C⁵⁺ beside a point charge of −1 at a separation of 1.5, lowest π state: a lower bound from the local energy, built term by term

An electron moves around two fixed point charges on the z axis: A, of charge 6, at z = −0.75, and B, of charge −1, at z = 0.75. Its distances are a from A and b from B. E is the lowest level with angular momentum 1 about the z axis. In atomic units, without the constant Coulomb energy between A and B,
  H = −∇²/2 + V, with V = 1/b − 6/a.
A large variational calculation gives E ≈ −3.88934 (computed), and the continuum for this symmetry starts at 0. The task is to prove a lower bound without a basis set.

Use the prolate spheroidal coordinates λ = 2(a + b)/3 and μ = 2(a − b)/3, and let p = λ² − μ², so that λ ≥ 1, −1 ≤ μ ≤ 1 and V = 28μ/(3p) − 20λ/(3p). The lowest state is unique and has no nodes beyond those that its symmetry forces, so it is χ times a function of λ and μ, where χ = x + iy. As ∇²χ = 0, ∇²(χf) = χΔf, where Δf = ∇²f + 2∇χ·∇f/χ. Then
  |∇λ|² = 16(λ² − 1)/(9p), |∇μ|² = 16(1 − μ²)/(9p), ∇λ·∇μ = 0, Δλ = 64λ/(9p), Δμ = −64μ/(9p).

The local energy of φ = χ exp(−S) is
  W = Hφ/φ = V + ΔS/2 − |∇S|²/2.
For any state ψ of this form, integration by parts gives ⟨ψ|H − W|ψ⟩ = ∫|∇ψ − ψ∇φ/φ|²/2 ≥ 0, so E ≥ inf W (Barta's inequality). Here S must be finite inside the region. It may have cusps, but no kink across a surface, which would add a delta function to W. W is concave in the coefficients of S, so optimizing them is a convex problem with one constraint for each configuration, and only a few constraints are active. Adding a multiple of f to S changes W at the rate Δf/2 − ∇S·∇f. It can raise the best bound by at most its coefficient times the sum of these rates, weighted by the active constraints' Lagrange multipliers. Limits are for ε → 0⁺. Where W diverges, the constraint is that its leading coefficient is not negative, and the rates are those of that coefficient. The rates use the printed coefficients. Multipliers and optimized values are only computed. The multipliers add up to 1, apart from those where W diverges, and negligible ones are left out. “Proved” means that W ≥ the bound, with its denominators cleared, was verified rigorously for all configurations by Bernstein subdivision. Proved bounds are rounded down, and the gaps and their percentages come from the bounds and E as printed.

Start with S = αλ + βμ, for which
  W = −8α²(λ² − 1)/(9p) − 8β²(1 − μ²)/(9p) + 4(8α − 15)λ/(9p) + 4(21 − 8β)μ/(9p).
With β = 2.35 and α = 2.17, E ≥ −4.2 is proved, which leaves a gap of 0.31 to the computed E.
At the optimum, the active constraints are:
  (1) λ = 1/ε + 1, μ = 1 (far away, on the axis, on the side of B): W → −8α²/9, multiplier 0.62
  (2) λ = 1, μ = −0.66 (between A and B, 0.26 from A): W = −8β²/9 + 80000α/12699 + 17600β/4233 − 96200/4233, multiplier 0.38
Constraint (2) lies on λ = 1, where
  W = −8β²/9 + 4(8α − 15)/(9(1 − μ²)) + 4(21 − 8β)μ/(9(1 − μ²)).

Each new term comes from a scan of simple ones, with constants sized from the variational wave function. Every candidate in turn is added, with all the coefficients roughly optimized, and one is picked by how much of the gap it closes, with a penalty for a long Δf. The other candidates shown are sampled afterwards, favouring those that gain, but leaving out any that beat it or nearly tie. Pairs of the candidates shown are tried too, though some may be skipped. A pair is kept only if it looks clearly better than those tried that include the term picked and have no tiny coefficient. The search also tries dropping a term that it added earlier, or changing any constant in it. These tries are reported only when they are adopted.

Round 1. About 40 candidates are tried for a term γf, including these:
  f = ln(2 + λ), Δf = (64λ/(2 + λ) − 16(λ² − 1)/(2 + λ)²)/(9p).
  f = 1/(3 − μ), Δf = (32(1 − μ²)/(3 − μ)³ − 64μ/(3 − μ)²)/(9p).
  f = 1/λ, Δf = −32(1/λ³ + 1/λ)/(9p).
  f = μ³, Δf = 32(μ − 3μ³)/(3p).
  f = μ/(0.5 + λ), Δf = (−64μ/(0.5 + λ) − 64λμ/(0.5 + λ)² + 32μ(λ² − 1)/(0.5 + λ)³)/(9p).
  f = λ², Δf = 32(5λ² − 1)/(9p). It makes ε²W → −32γ²/9 at λ = 1/ε + 1, μ = 0, so γ = 0.
  f = 1/λ², Δf = −32(3/λ⁴ + 1/λ²)/(9p).
With all the coefficients optimized again:
  f | rates at (1), (2) | weighted sum | best γ | bound
  ln(2 + λ) | 0, 2.1 | 0.80 | 0.49 | −3.920
  1/(3 − μ) | 0, 0.035 | 0.013 | 2.3 | −4.158
  1/λ | 0, −6.3 | −2.4 | −0.17 | −3.960
  μ³ | 0, −3.5 | −1.3 | −0.014 | −4.172
  μ/(0.5 + λ) | 0, 1.8 | 0.68 | 0.31 | −4.009
  1/λ² | 0, −13 | −4.9 | −0.095 | −3.986
Keep ln(2 + λ), so that S = αλ + βμ + γ ln(2 + λ).
With γ = 0.5, β = 2.31 and α = 2.047, E ≥ −3.921 is proved, which leaves a gap of 0.032.
At the optimum, the active constraints are:
  (1) λ = 1.77, μ = −0.66 (0.83 from A): multiplier 0.9
  (2) λ = 1, μ = −0.66 (between A and B, 0.26 from A): multiplier 0.1

Round 2. About 30 candidates are tried for a term δf, including these:
  f = 1/λ².
  f = λ². It makes ε²W → −32δ²/9 at λ = 1/ε + 1, μ = 0, so δ = 0.
  f = 1/λ.
  f = 1/(3 − μ).
  f = μ³.
  f = μ², Δf = 32(1 − 5μ²)/(9p).
One more from the sample is left out, because its weighted sum of rates is unreliable.
With all the coefficients optimized again:
  f | rates at (1), (2) | weighted sum | best δ | bound
  1/λ² | 0.69, −13 | −0.68 | −0.0043 | −3.918
  1/λ | 0.49, −6.3 | −0.19 | −0.013 | −3.918
  1/(3 − μ) | 0.0084, 0.040 | 0.012 | 2.6 | −3.892
  μ³ | −0.72, −3.5 | −1.0 | −0.017 | −3.904
  μ² | 0.36, 1.7 | 0.49 | 0.045 | −3.898
Keep 1/(3 − μ), so that S = αλ + βμ + γ ln(2 + λ) + δ/(3 − μ).
With δ = 2.6, γ = 0.48, β = 2.1345 and α = 2.043, E ≥ −3.8924 is proved, which leaves a gap of 0.0031.
At the optimum, the active constraints are:
  (1) λ = 1.77, μ = −0.47 (0.98 from A): multiplier 0.83
  (2) λ = 1.78, μ = −1 (on the axis, 0.59 from A): multiplier 0.11
  (3) λ = 1, μ = −0.47 (between A and B, 0.40 from A): multiplier 0.06
  (4) λ = 1, μ = ε − 1 (at A): εW → 16α/9 + 16β/9 + 16γ/27 + δ/9 − 8, multiplier 0.23
Constraint (2) lies on μ = −1, where
  W = 32γλ/(9(2 + λ)(λ² − 1)) − 8γ/(9(2 + λ)²) + 2(16β + δ − 42)/(9(λ² − 1)) + 4(8α − 15)λ/(9(λ² − 1)) − 8(α + γ/(2 + λ))²/9.

Round 3. Try other constants in the term ln(2 + λ), written as ln(k + λ):
  k = 0.3: −3.89670
  k = 1: −3.89029
  k = 5: −3.89476
Keep k = 1, so that S = αλ + βμ + γ ln(1 + λ) + δ/(3 − μ).
With δ = 2.6, γ = 0.234, β = 2.13422 and α = 2.0863, E ≥ −3.89033 is proved, which leaves a gap of 0.00099.
At the optimum, the active constraints are:
  (1) λ = 1.75, μ = −0.47 (0.96 from A): multiplier 0.52
  (2) λ = 1.75, μ = −1 (on the axis, 0.56 from A): multiplier 0.34
  (3) λ = 1, μ = −0.47 (between A and B, 0.40 from A): multiplier 0.14

Round 4. About 30 candidates are tried for a term ηf, including these:
  f = 1/λ².
  f = μ²/(1 + μ²), Δf = 32(1 − 8μ² − μ⁴)/(9(1 + μ²)³(λ² − μ²)).
  f = ln(3 − μ²), Δf = (32(5μ² − 1)/(3 − μ²) + 64(μ⁴ − μ²)/(3 − μ²)²)/(9p).
  f = 1/(1.5 − μ), Δf = (32(1 − μ²)/(1.5 − μ)³ − 64μ/(1.5 − μ)²)/(9p).
  f = λ². It makes ε²W → −32η²/9 at λ = 1/ε + 1, μ = 0, so η = 0.
  f = 1/λ.
With all the coefficients optimized again:
  f | rates at (1), (2), (3) | weighted sum | best η | bound
  1/λ² | 0.64, 0.88, −9.1 | −0.64 | −0.00071 | −3.89001
  μ²/(1 + μ²) | 0.44, −0.86, 1.6 | 0.16 | 0.0027 | −3.88987
  ln(3 − μ²) | −0.39, 1.7, −1.4 | 0.18 | 0.0034 | −3.89002
  1/(1.5 − μ) | −0.0799, 0.276, −0.291 | 0.012 | 0.055 | −3.88982
  1/λ | 0.44, 0.61, −4.6 | −0.21 | −0.0022 | −3.88999
Keep 1/(1.5 − μ), so that S = αλ + βμ + γ ln(1 + λ) + δ/(3 − μ) + η/(1.5 − μ).
With η = 0.055, δ = 2.37, γ = 0.234, β = 2.13999 and α = 2.0861, E ≥ −3.88984 is proved, which leaves a gap of 0.00050.

In all, S = 2.0861λ + 2.13999μ + 0.234 ln(1 + λ) + 2.37/(3 − μ) + 0.055/(1.5 − μ)
gives E ≥ −3.88984. The gap is 0.16% of the first one, and 0.013% of the binding energy. Optimized, all the terms give −3.88982, and leaving out one that was added earlier would give:
  without ln(1 + λ): −4.16
  without 1/(3 − μ): −3.9089